Certifying the spin gap of the cation of 1,8-naphthyridine in the Pariser–Parr–Pople model

The neutral parent is C₈H₆N₂, with the SMILES c1cnc2ncccc2c1. Its 10 heavy atoms, numbered in that order, have one π orbital each, and the 11 bonds are 1–2–…–10, 1–10 and 4–9. The Hamiltonian is H = −t Σ hᵢⱼ + Σ εᵢnᵢ + U Σ nᵢ↑nᵢ↓ + Σ Vᵢⱼ(nᵢ − 1)(nⱼ − 1), where hᵢⱼ = Σσ (c†ᵢσ cⱼσ + h.c.) hops along a bond. Here t = 2.4 eV and U = 11.13 eV. The site energy εᵢ is −2 eV on nitrogens 3 and 5, and 0 elsewhere. The geometry is idealized as flat, with bonds of 1.4 Å and regular rings. The last sum has each pair of atoms once. At r Å apart, Vᵢⱼ is the Mataga–Nishimoto form U/(1 + Ur/14.4) rounded to 0.01 eV, which at the shortest distances gives 5.35 eV at 1.40 Å, 3.87 eV at 2.425 Å and 3.52 eV at 2.80 Å.

For nine π electrons in this finite lattice model, E(S) is the lowest energy with total spin S. Which spin lies lowest, and by how much?

Bounds are rounded outwards (lower ones down, upper ones up). Gaps and percentages come from the rounded numbers.

The Hückel levels are −6.0570, −4.3516, −3.7245, −2.4000, −2.2597, 0.9120, 2.4000, 2.5116, 3.6993 and 5.2700 eV, so nine free electrons leave an open shell, with one in the orbital at −2.2597 eV. Atom by atom, the frontier orbital is (0.38, −0.05, −0.43, 0, 0.43, 0.05, −0.38, −0.41, 0, 0.41) at −2.2597 eV. The table has the first four of the five possible spins.

S | multiplets | free electrons | E(S) ≤ (Lanczos vector)
1/2 | 27,720 | −35.33 | −25.698
3/2 | 19,800 | −32.01 | −23.109
5/2 | 4,950 | −25.89 | −19.039
7/2 | 440 | −19.03 | −14.869

The trial states suggest Δ = E(3/2) − E(1/2) ≈ 2.589 eV, but a positive lower bound on Δ needs a lower bound on E(3/2) above −25.698 eV. We minimize ⟨H⟩ over moments for which ⟨A†B⟩ is a positive semidefinite matrix, and verify the dual solution in interval arithmetic. The sector enters as ⟨A†Z⟩ = 0 for Z = Σnᵢ − 9 and the total Sᶻ − S and S⁺, which annihilate a multiplet's top state. Moments are averaged over the symmetry (1↔7, 2↔6, 3↔5, 8↔10). Rung 0 draws A and B from 1, cᵢσ, nᵢ, nᵢ↑nᵢ↓, cᵢ↑cᵢ↓ and the spins Sᵢ, and each later rung adds a family, all together with adjoints, spin-rotated images and i ↔ j.

rung | added | moments | seconds | E(1/2) ≥ | E(3/2) ≥ | Δ ≥ | Δ ≤
0 | – | 331 and 331 | 0.4 | −36.186 | −32.499 | −6.801 | 13.077
1 | nᵢ↓cᵢ↑ on the 10 atoms | 473 and 473 | 0.7 | −29.763 | −27.231 | −1.533 | 6.654
2 | c†ᵢσ cⱼσ′ and cᵢσ cⱼσ′ on the 11 bonds | 1357 and 1357 | 7.6 | −27.913 | −25.400 | 0.298 | 4.804
3 | Sᶻᵢcⱼ↑ + S⁻ᵢcⱼ↓ on the 11 bonds | 1883 and 1883 | 14 | −27.322 | −24.886 | 0.812 | 4.213
4 | nᵢcⱼ↑ on the 11 bonds | 2763 and 2763 | 34 | −27.029 | −24.485 | 1.213 | 3.920
5 | c†ⱼ↓cᵢ↑cᵢ↓ on the 11 bonds | 3957 and 3957 | 77 | −26.854 | −24.326 | 1.372 | 3.745

Rung 2 is the first to prove Δ > 0, and the last bracket is 92% as wide as the expected gap. For the other spins, rung 1 without the condition on S⁺ gives E(S) ≥ −23.054 eV for all S ≥ 5/2. So the ground state is a doublet, and these bounds put every other spin at least 1.372 eV higher. The differences of each rung's two lower bounds, 2.532, 2.513, 2.436, 2.544 and 2.528 eV from rung 1 on, are only estimates. At rung 3, a rotation-invariant mixture with only ⟨S²⟩ ≥ 15/4 has 849 moments and gives E(3/2) ≥ −27.398 eV, a loss of 2.512 eV. Keeping Sᶻ = 3/2 but dropping the condition on S⁺ gives −24.886 eV, with no loss at these digits.

Some uncertified moments at rung 5, beside the symmetry-averaged trial states', are:

moment | S = 1/2, optimum | S = 1/2, trial | S = 3/2, optimum | S = 3/2, trial
⟨Sᶻ₁⟩ | 0.059 | 0.052 | 0.160 | 0.179
⟨Sᶻ₂⟩ | 0.028 | −0.019 | 0.132 | 0.139
⟨Sᶻ₃⟩ | 0.079 | 0.143 | 0.185 | 0.176
⟨Sᶻ₄⟩ | 0.018 | −0.039 | 0.083 | 0.069
⟨Sᶻ₈⟩ | 0.060 | 0.102 | 0.186 | 0.191
⟨Sᶻ₉⟩ | 0.030 | −0.017 | 0.092 | 0.061
⟨h₁₂⟩ | 1.120 | 1.230 | 1.034 | 1.036
⟨h₁,₁₀⟩ | 1.154 | 1.095 | 0.928 | 0.869
⟨h₂₃⟩ | 1.182 | 1.146 | 0.980 | 0.963
⟨h₃₄⟩ | 1.036 | 1.027 | 0.953 | 1.010
⟨h₄₉⟩ | 0.872 | 0.959 | 0.810 | 0.701
⟨h₈₉⟩ | 1.045 | 1.056 | 0.956 | 1.031
electrons per orbital at −4.3516 | 1.902 | 1.883 | 1.840 | 1.851
electrons per orbital at −3.7245 | 1.884 | 1.901 | 1.689 | 1.836
electrons per orbital at −2.4000 | 1.587 | 1.882 | 1.216 | 1.022
electrons per orbital at −2.2597 | 1.252 | 1.037 | 1.101 | 1.116
electrons per orbital at 0.9120 | 0.169 | 0.101 | 0.747 | 0.893